Free energy of a mixed-spin Heisenberg cluster of seven sites

Quantum spins a of size 2 and b, c, d, e, f, g of size 1/2 have H = ΣJ S·S′ = a·b + a·c + a·f + a·g + 2 (b·e + c·d + d·e + d·g + e·f). With ħ and Boltzmann's constant 1, bound F = −T ln Z at T = 2.

Bounds are rounded outwards (lower ones down, upper ones up), and the gaps between them come from the printed numbers.

There are 5 × 2⁶ = 320 states. With X = S(S + 1) = 6 and 3/4, the means mₙ of Hⁿ over them are m₁ = 0, m₂ = ΣJ²XX′/3 = (4×(3/4)×6 + 5×4×(3/4)²)/3 = 39/4 and, with no triangles, m₃ = −ΣJ³XX′/6 = −(4×(3/4)×6 + 5×8×(3/4)²)/6 = −27/4. Exact integer traces give the next ones as 4149/16, −3663/8, 650619/64, −1926225/64.

Adding angular momenta, a·(b + c + f + g) ≥ −6, 2 e·(b + f) ≥ −2 and 2 d·(c + e + g) ≥ −5/2, so H ≥ −21/2. Parallel spins give the ceiling 13/2.

Z/320 is the mean over the spectrum of φ(x) = exp(−(1/2)x), whose derivatives alternate in sign. A Gauss, Radau or Lobatto rule replaces the spectrum by a few weighted nodes with the same first K moments. It fixes none, one or both of those two ends as nodes, and the others are the roots of an orthogonal polynomial. By Hermite's remainder it overestimates Z if it has a node at −21/2, and otherwise underestimates it.
K = 2: Radau gives (13/160) φ(−21/2) + (147/160) φ(13/14) ≈ 15.48 + 0.58, so F ≥ −17.090.
   Radau gives (13/16) φ(−3/2) + (3/16) φ(13/2) ≈ 1.720 + 0.007, so F ≤ −12.629.
K = 3: Lobatto gives 0.03646 φ(−21/2) + 0.8339 φ(−43/78) + (606/4675) φ(13/2) ≈ 6.948 + 1.099 + 0.005, so F ≥ −15.709.
   Gauss, from the roots of 52x² + 36x − 507, gives 0.4449 φ((−9 − 4√417)/26) + 0.5551 φ((−9 + 4√417)/26) ≈ 2.545 + 0.137, so F ≤ −13.509.
K = 4: Radau, from the roots of 808x² − 930x − 6495, gives 0.014975 φ(−21/2) + 0.5633 φ(−2.318) + 0.4217 φ(3.469) ≈ 2.854 + 1.795 + 0.074, so F ≥ −14.642.
   Radau, from the roots of 1924x² + 6864x − 10461, gives 0.26167 φ(−4.7196) + 0.6664 φ(1.152) + 0.07188 φ(13/2) ≈ 2.771 + 0.375 + 0.003, so F ≤ −13.830.
K = 5: Lobatto, from the roots of 21598x² + 41667x − 136938, gives 0.007104 φ(−21/2) + 0.3564 φ(−3.661) + 0.5784 φ(1.732) + 0.05811 φ(13/2) ≈ 1.354 + 2.223 + 0.243 + 0.002, so F ≥ −14.219.
   Gauss, from the roots of 1844x³ + 2456x² − 47343x − 11499, gives 0.1556 φ(−5.668) + 0.6192 φ(−0.2404) + 0.2252 φ(4.576) ≈ 2.647 + 0.698 + 0.023, so F ≤ −13.965.
K = 6: Radau, from the roots of x³ − 0.9666x² − 23.03x + 12.24, gives 0.003895 φ(−21/2) + 0.2368 φ(−4.608) + 0.5973 φ(0.5262) + 0.1620 φ(5.048) ≈ 0.742 + 2.371 + 0.459 + 0.013, so F ≥ −14.091.
   Radau, from the roots of x³ + 5.653156x² − 10.25766x − 29.73111, gives 0.0860430 φ(−6.52685) + 0.45956 φ(−1.7417) + 0.4097 φ(2.615) + 0.04469 φ(13/2) ≈ 2.2491 + 1.0979 + 0.1108 + 0.0017, so F ≤ −14.018.

Twenty traces took 0.02 s. Gaps are relative to −T ln 320 − F, which is 2.50 at the last row's midpoint, and K = 11 is skipped.
K | F ≥ | F ≤ | gap
6 | −14.091 | −14.018 | 2.9%
7 | −14.047 | −14.030 | 0.68%
8 | −14.0390 | −14.0354 | 0.14%
9 | −14.03653 | −14.03597 | 0.022%
10 | −14.03626 | −14.03614 | 0.0048%
12 | −14.0361643 | −14.0361626 | 6.8×10⁻⁵%
For the lower bound at K = 6, the bond-by-bond floor −27/2 gives −14.160, and the floor −8.33 from a certified diagonalization gives −14.055.

The susceptibility has χT = tr M²e^(−H/T)/Z, with M = ΣSᶻ. The same rules bound that trace, on the spectrum weighted by M², and it is divided by the opposite bound on Z. The mean of M² over all states is ΣX/3 = 7/2, that of M²H is (2/9)ΣJXX′ = 21/4, and higher powers of H give 315/8, 1965/16, 32999/32, 254541/64. With K = 12:
T | F ≥ | F ≤ | χT ≥ | χT ≤
8 | −46.771 | −46.770 | 2.886 | 2.887
4 | −24.340 | −24.339 | 2.364 | 2.365
2 | −14.037 | −14.036 | 1.597 | 1.598
1 | −10.118 | −10.116 | 0.887 | 0.891
1/2 | −9.08 | −8.96 | 0.49 | 1.02